A dodecomino in the magnetic field B = 1.5

· ■ ■ · ·
■ ■ · · ·
■ ■ ■ ■ ■
■ ■ ■ · ·

These unit squares have the origin at the picture's lower left corner. Bound the lowest eigenvalue λ₁ of the continuum (−i∇ − A)², with curl A = B and hard walls.

Bounds, including that on |A|, are rounded outwards (lower ones down, upper ones up). Percentages come from the printed bounds.

The flux is 1.5×12/2π = 2.86 quanta. Take A = B(−0.6y + 1.1, 0.4x − 0.8).

hull corner | A/B | squared
(3, 4) | (−1.3, 0.4) | 1.85
(1, 4) | (−1.3, −0.4) | 1.85
(0, 3) | (−0.7, −0.8) | 1.13
(0, 0) | (1.1, −0.8) | 1.85
(3, 0) | (1.1, 0.4) | 1.37
(5, 1) | (0.5, 1.2) | 1.69
(5, 2) | (−0.1, 1.2) | 1.45

So |A| ≤ 1.37B, and by the triangle inequality no √λₙ moves faster than 1.37 per unit of B. If the bound so carried for level n exceeds Ritz value n − 1, Lehmann–Goerisch restores tight lower bounds below n. Each step thus spends at least one level. At B = 0, where Lehmann–Goerisch starts the chain from Liu's bound on a higher level, 2.6669 ≤ λ₁ ≤ 2.6672. Each row carries one bound to the next field, checks it against the Ritz value below it, and encloses λ₁ there.

at the old B | new B | carried bound | Ritz | λ₁
λ₂₄ ≥ 35.27 | 0.14 | (√35.27 − 0.1918)² ≥ 33.02 | λ₂₃ ≤ 32.46 | 2.669 to 2.670
λ₂₃ ≥ 32.18 | 0.19 | (√32.18 − 0.0685)² ≥ 31.40 | λ₂₂ ≤ 31.02 | 2.671 to 2.672
λ₂₁ ≥ 30.34 | 0.23 | (√30.34 − 0.0548)² ≥ 29.73 | λ₂₀ ≤ 29.41 | 2.673 to 2.674
λ₂₀ ≥ 29.12 | 0.25 | (√29.12 − 0.0274)² ≥ 28.82 | λ₁₉ ≤ 28.56 | 2.674 to 2.675
λ₁₉ ≥ 28.32 | 0.38 | (√28.32 − 0.1781)² ≥ 26.45 | λ₁₈ ≤ 26.18 | 2.683 to 2.685
λ₁₈ ≥ 25.94 | 0.42 | (√25.94 − 0.0548)² ≥ 25.38 | λ₁₇ ≤ 25.16 | 2.687 to 2.688
λ₁₇ ≥ 25.01 | 0.5 | (√25.01 − 0.1096)² ≥ 23.92 | λ₁₆ ≤ 23.83 | 2.696 to 2.697
λ₁₅ ≥ 23.36 | 0.71 | (√23.36 − 0.2877)² ≥ 20.66 | λ₁₄ ≤ 20.46 | 2.726 to 2.727
λ₁₄ ≥ 20.42 | 0.75 | (√20.42 − 0.0548)² ≥ 19.92 | λ₁₃ ≤ 19.72 | 2.732 to 2.734
λ₁₃ ≥ 19.61 | 0.81 | (√19.61 − 0.0822)² ≥ 18.88 | λ₁₂ ≤ 18.80 | 2.743 to 2.745
λ₁₂ ≥ 18.71 | 0.97 | (√18.71 − 0.2192)² ≥ 16.86 | λ₁₁ ≤ 16.73 | 2.777 to 2.778
λ₁₁ ≥ 16.65 | 1.05 | (√16.65 − 0.1096)² ≥ 15.76 | λ₁₀ ≤ 15.62 | 2.795 to 2.797
λ₁₀ ≥ 15.51 | 1.09 | (√15.51 − 0.0548)² ≥ 15.08 | λ₉ ≤ 14.95 | 2.805 to 2.807
λ₉ ≥ 14.91 | 1.26 | (√14.91 − 0.2329)² ≥ 13.16 | λ₈ ≤ 13.09 | 2.852 to 2.853
λ₈ ≥ 13.02 | 1.36 | (√13.02 − 0.137)² ≥ 12.05 | λ₇ ≤ 11.93 | 2.882 to 2.883
λ₇ ≥ 11.89 | 1.46 | (√11.89 − 0.137)² ≥ 10.96 | λ₆ ≤ 10.83 | 2.914 to 2.916
λ₆ ≥ 10.76 | 1.5 | (√10.76 − 0.0548)² ≥ 10.40 | λ₅ ≤ 10.04 | 2.92840 to 2.92870

After 17 steps with 1711 quintic functions (11 s), 2.92840 ≤ λ₁ ≤ 2.92870, a width of 0.11% of the magnetic shift, which is about 2.92870 − 2.6669 = 0.2618. Also 5.060 ≤ λ₂ ≤ 5.062 and 7.021 ≤ λ₃ ≤ 7.024. The Landau bound λ₁ ≥ B reaches 51% of λ₁, and the diamagnetic bound, which is the field-free 2.6669, reaches 91%. Uncertified, the field-free state has the position covariance C ≈ [0.281, −0.060; −0.060, 0.283], so its shift B² det C/tr C ≈ 0.303 in the best linear gauge is 1.16 times the true one.